Testing whether energies add for a quartic single well

A particle on the line has H = −d²/dx² + V with V = x⁴/4 + 9x (ħ²/2m = 1). E₀ is its lowest energy. Let e₁ and e₂ be the corresponding energies with V replaced by V₁ = x⁴/8 + 9x and by V₂ = x⁴/8. Prove or refute the claim E₀ ≥ e₁ + e₂.

Bounds are rounded outwards (lower ones down, upper ones up). Percentages and bounds on e₁ + e₂ come from the rounded numbers as printed.

Adding the two Hamiltonians counts the kinetic energy twice, so the claim is not automatic. For real W(x), integrating ‖ψ′ + Wψ‖² by parts gives H = A†A + U, with A = d/dx + W and U = V + W′ − W². As A†A ≥ 0, H ≥ inf U, and a number lies under U if the difference can be written with no negative term.

For V₁. Take ψ = φ = e^(−(x + 5/2)²), so that ψ′/φ = −2x − 5. Averaging over the normalized φ², x is Gaussian with mean −5/2 and variance 1/4, so ⟨x⟩ = −5/2, ⟨x²⟩ = 13/2 and ⟨x⁴⟩ = 389/8. Then
  kinetic = ⟨4x² + 20x + 25⟩ = 26 − 50 + 25 = 1
  potential = ⟨x⁴/8 + 9x⟩ = 389/64 − 45/2 = −1051/64
and e₁ ≤ 1 − 1051/64 = −987/64 < −15.42.

For V₂. Take ψ = φ = e^(−x²/3), so that ψ′/φ = −2x/3. Averaging over the normalized φ², x is Gaussian with mean 0 and variance 3/4, so ⟨x²⟩ = 3/4 and ⟨x⁴⟩ = 27/16. Then
  kinetic = ⟨4x²/9⟩ = 1/3
  potential = ⟨x⁴/8⟩ = 27/128
and e₂ ≤ 1/3 + 27/128 = 209/384 < 0.55.

For V. With W = ax², U = (1/4 − a²)x⁴ + (2a + 9)x, and inf U is largest near a = −0.109. For W = −x²/5,
  W′ = −2x/5 and W² = x⁴/25
  U = 21x⁴/100 + 43x/5
  U + 421/30 = 21x⁴/100 + 43x/5 + 421/30 = (21/100)(x² − 14/3)² + (43/22)(x + 11/5)² + 3x²/550 ≥ 0
so E₀ ≥ −421/30 > −14.04.

So e₁ + e₂ ≤ −14.87 < −14.04 ≤ E₀, and the claim is true here. Numerically (uncertified) e₁ ≈ −15.447, e₂ ≈ 0.530 and E₀ ≈ −11.535, so the sum is off by 135% of the zero-point energy (2.51).